A one-dimensional atom A₂B₂C with contact forces

The real line holds two bosons A of mass 9 and charge −1, two bosons B of mass 1 and charge 1 and a fixed centre C of charge 1. H = Σpᵢ²/2mᵢ + Σgᵢⱼδ(xᵢ − xⱼ) over ten pairs (ħ = 1), with the charges' products g(AA) = 1, g(AB) = −1, g(AC) = −1, g(BB) = 1 and g(BC) = 1. Is A₂B₂C stable, and where is the bottom E of its spectrum?

Decimal bounds are rounded outwards (lower ones down, upper ones up). Percentages come from the printed bounds.

A pair of reduced mass μ has the cusp exp(−κ|x|), with κ = −μg: κ(AA) = −1 × 9/2 = −9/2, κ(AB) = 1 × 9/10 = 9/10, κ(AC) = 1 × 9 = 9, κ(BB) = −1 × 1/2 = −1/2 and κ(BC) = −1 × 1 = −1. So AB is bound at −½ × 9/10 × 1 = −9/20 and AC is bound at −½ × 9 × 1 = −9/2.

Share each particle's kinetic energy equally among its attractive pairs (three for A, two for B), which then have reduced masses μ(AB) = 54/29 and μ(AC) = 27. Dropping the AA, BB and BC repulsion leaves E ≥ −Σμg²/2 = −891/29 ≥ −30.7242.

Barta: E is at least the least Hψ/ψ of any positive ψ. The product ψ of the ten cusps cancels every δ, and decays in each gap at the rate a = Σκ of the pairs spanning it. With vᵢ = −∂ᵢ ln ψ/mᵢ, the 16 orderings up to reflection have
ordering | a | v | Hψ/ψ = −Σ½mv² | probability
AABBC | 63/10, 108/5, 183/10, 16 | −7/10, −17/10, 33/10, 23/10, 0 | −233/10 | under 0.0001
AABCB | 63/10, 108/5, 183/10, 3/10 | −7/10, −17/10, 33/10, 0, 3/10 | −207/10 | 0.0024
AACBB | 63/10, 108/5, 8/5, 3/10 | −7/10, −17/10, 0, 13/10, 3/10 | −161/10 | 0.0273
ABABC | 63/10, 24/5, 183/10, 16 | −7/10, 3/2, −3/2, 23/10, 0 | −161/10 | 0.0002
ABACB | 63/10, 24/5, 183/10, 3/10 | −7/10, 3/2, −3/2, 0, 3/10 | −27/2 | 0.0107
ABBAC | 63/10, 24/5, 43/10, 16 | −7/10, 3/2, 1/2, −13/10, 0 | −553/50 | 0.0009
ABBCA | 63/10, 24/5, 43/10, 63/10 | −7/10, 3/2, 1/2, 0, 7/10 | −283/50 | 0.0022
ABCAB | 63/10, 24/5, 24/5, 3/10 | −7/10, 3/2, 0, 1/2, 3/10 | −9/2 | 0.0409
ABCBA | 63/10, 24/5, 24/5, 63/10 | −7/10, 3/2, 0, −3/2, 7/10 | −333/50 | 0.0010
ACABB | 63/10, 43/10, 8/5, 3/10 | −7/10, 0, 3/10, 13/10, 3/10 | −7/2 | 0.1371
ACBAB | 63/10, 43/10, 24/5, 3/10 | −7/10, 0, −1/2, 1/2, 3/10 | −7/2 | 0.0457
BAABC | 3/10, 24/5, 183/10, 16 | −3/10, −1/2, −3/2, 23/10, 0 | −697/50 | 0.0042
BAACB | 3/10, 24/5, 183/10, 3/10 | −3/10, −1/2, −3/2, 0, 3/10 | −567/50 | 0.2255
BABAC | 3/10, 24/5, 43/10, 16 | −3/10, −1/2, 1/2, −13/10, 0 | −89/10 | 0.0180
BACAB | 3/10, 24/5, 24/5, 3/10 | −3/10, −1/2, 0, 1/2, 3/10 | −117/50 | 0.4299
BBAAC | 3/10, 8/5, 43/10, 16 | −3/10, −13/10, −3/10, −13/10, 0 | −89/10 | 0.0540
The least value, in AABBC, proves E ≥ −233/10 = −23.3000. The probabilities go as 1/Πa, halved for ABCBA and BACAB with no separate mirror image, and averaging with their unrounded values gives E ≤ −5.7530.

The v need not be a gradient. Squaring ∂ᵢ + mᵢvᵢ proves E ≥ −max Σ½mv² whenever the separation speeds of two neighbours, before and after their exchange, add up to at least −2g: −2 for AA, 2 for AB, 2 for AC, −2 for BB and −2 for BC. The centre C keeps v = 0. The optimum rounds to this, with v reversed and negated in mirror images.
ordering | v | Σ½mv²
AABBC | −0.01, −0.53, 2.84, 1.84, 0 | 6.9901
AABCB | 0, −0.81, 2.84, 0, 0 | 6.98525
AACBB | −0.2, −1.2, 0, 0.84, 0 | 7.0128
ABABC | −0.65, 0.73, −0.64, 2.4, 0 | 6.8909
ABACB | −0.63, 0.61, −1.04, 0, 0.4 | 6.9193
ABBAC | −0.64, 1.03, 0.03, −1.01, 0 | 6.96455
ABBCA | −0.61, 1.3, 0.3, 0, 0.99 | 6.9749
ABCAB | −0.66, 1.2, 0, 0.96, 0.59 | 7.00145
ABCBA | −0.67, 1.7, 0, −1.7, 0.67 | 6.9301
ACABB | −0.84, 0, 0.8, 1.3, 0.3 | 6.9452
ACBAB | −0.96, 0, −0.8, 0.7, 0.79 | 6.98425
BAABC | −0.56, 0.06, −0.92, 2.46, 0 | 7.0076
BAACB | −0.94, −0.18, −1.18, 0, 0.46 | 6.9592
BABAC | −0.93, −0.6, 0.34, −1.04, 0 | 6.97745
BACAB | −0.96, −0.82, 0, 0.82, 0.96 | 6.9732
BBAAC | −0.22, −1.22, −0.16, −1.16, 0 | 6.9388
In BAACB, for instance, BA has 0.76 + 1.24 = 2 with ABACB, AA has 2 × (−1) = −2, AC has 1.18 + 0.82 = 2 with BACAB and CB has 0.46 − 2.46 = −2 with BAABC. Hence E ≥ −7.0128.

For an upper bound, let the rate in a gap depend freely on the two groups that it separates: a = 7.2 for A–AB₂C, 0.62 for B–A₂BC, 15.4 for C–A₂B₂, 19.1 for A₂–B₂C, 6.3 for AB–ABC, 5.9 for AC–AB₂, 1.8 for B₂–A₂C and 17.1 for BC–A₂B.
ordering | probability, rounded to sum to 1 | v | Σ½mv² | contacts Σga
AABBC | 0.0002 | −0.8, −119/90, 2, 1.7, 0 | 14.19 | 7.2 − 19.1 + 17.1 + 15.4 = 20.6
AABCB | 0.0060 | −0.8, −119/90, 2, 0, 0.62 | 12.94 | 7.2 − 19.1 + 17.1 + 0.62 = 5.82
AACBB | 0.0573 | −0.8, −119/90, 0, 1.18, 0.62 | 11.64 | 7.2 − 19.1 + 1.8 + 0.62 = −9.48
ABABC | 0.0007 | −0.8, 0.9, −1.2, 1.7, 0 | 11.21 | −7.2 − 6.3 − 17.1 + 15.4 = −15.2
ABACB | 0.0183 | −0.8, 0.9, −1.2, 0, 0.62 | 9.957 | −7.2 − 6.3 − 17.1 + 0.62 = −29.98
ABBAC | 0.0021 | −0.8, 0.9, 0.4, −19/18, 0 | 8.379 | −7.2 + 6.3 − 5.9 − 15.4 = −22.2
ABBCA | 0.0046 | −0.8, 0.9, 0.4, 0, 0.8 | 6.245 | −7.2 + 6.3 + 5.9 − 7.2 = −2.2
ABCAB | 0.0496 | −0.8, 0.9, 0, 142/225, 0.62 | 5.270 | −7.2 + 6.3 − 6.3 − 0.62 = −7.82
ABCBA | 0.0021 | −0.8, 0.9, 0, −0.9, 0.8 | 6.570 | −7.2 + 6.3 + 6.3 − 7.2 = −1.8
ACABB | 0.1855 | −0.8, 0, 41/90, 1.18, 0.62 | 4.702 | −7.2 − 5.9 − 1.8 + 0.62 = −14.28
ACBAB | 0.0530 | −0.8, 0, −0.4, 142/225, 0.62 | 4.945 | −7.2 + 5.9 − 6.3 − 0.62 = −8.22
BAABC | 0.0086 | −0.62, −142/225, −1.2, 1.7, 0 | 9.910 | −0.62 + 6.3 − 17.1 + 15.4 = 3.98
BAACB | 0.2123 | −0.62, −142/225, −1.2, 0, 0.62 | 8.657 | −0.62 + 6.3 − 17.1 + 0.62 = −10.8
BABAC | 0.0248 | −0.62, −142/225, 0.4, −19/18, 0 | 7.078 | −0.62 − 6.3 − 5.9 − 15.4 = −28.22
BACAB | 0.2882 | −0.62, −142/225, 0, 142/225, 0.62 | 3.969 | −0.62 − 6.3 − 6.3 − 0.62 = −13.84
BBAAC | 0.0867 | −0.62, −1.18, −41/90, −19/18, 0 | 6.836 | 0.62 − 1.8 + 5.9 − 15.4 = −10.68
The unrounded entries give E ≤ −6.2389, and sums of 3, 8 and 24 such functions, with identical particles told apart and then symmetrized, give −6.2984, −6.3852 and −6.4527 (2.3 s).

Against E ≤ −6.4527, relative gaps are 376% for shared kinetic energy, 261% for Barta and 8.0% for the unrounded v, whose bound is −6.9676 (20 ms). Dropping the AA repulsion lowers that to −9.774. Dropping the BB repulsion lowers that to −7.260. Dropping the BC repulsion lowers that to −8.661.

The same bound on the fragments gives thresholds of at least −6.7520 for B + A₂BC, at least −6.2501 for B₂ + A₂C, at least −5.1464 for AC + AB₂, at least −4.9609 for AB + ABC, at least −4.5150 for A + AB₂C, at least −1.8767 for C + A₂B₂, at least −1.2023 for BC + A₂B and 0 for A₂ + B₂C. The upper bound is not below the value for B + A₂BC, so stability is left open.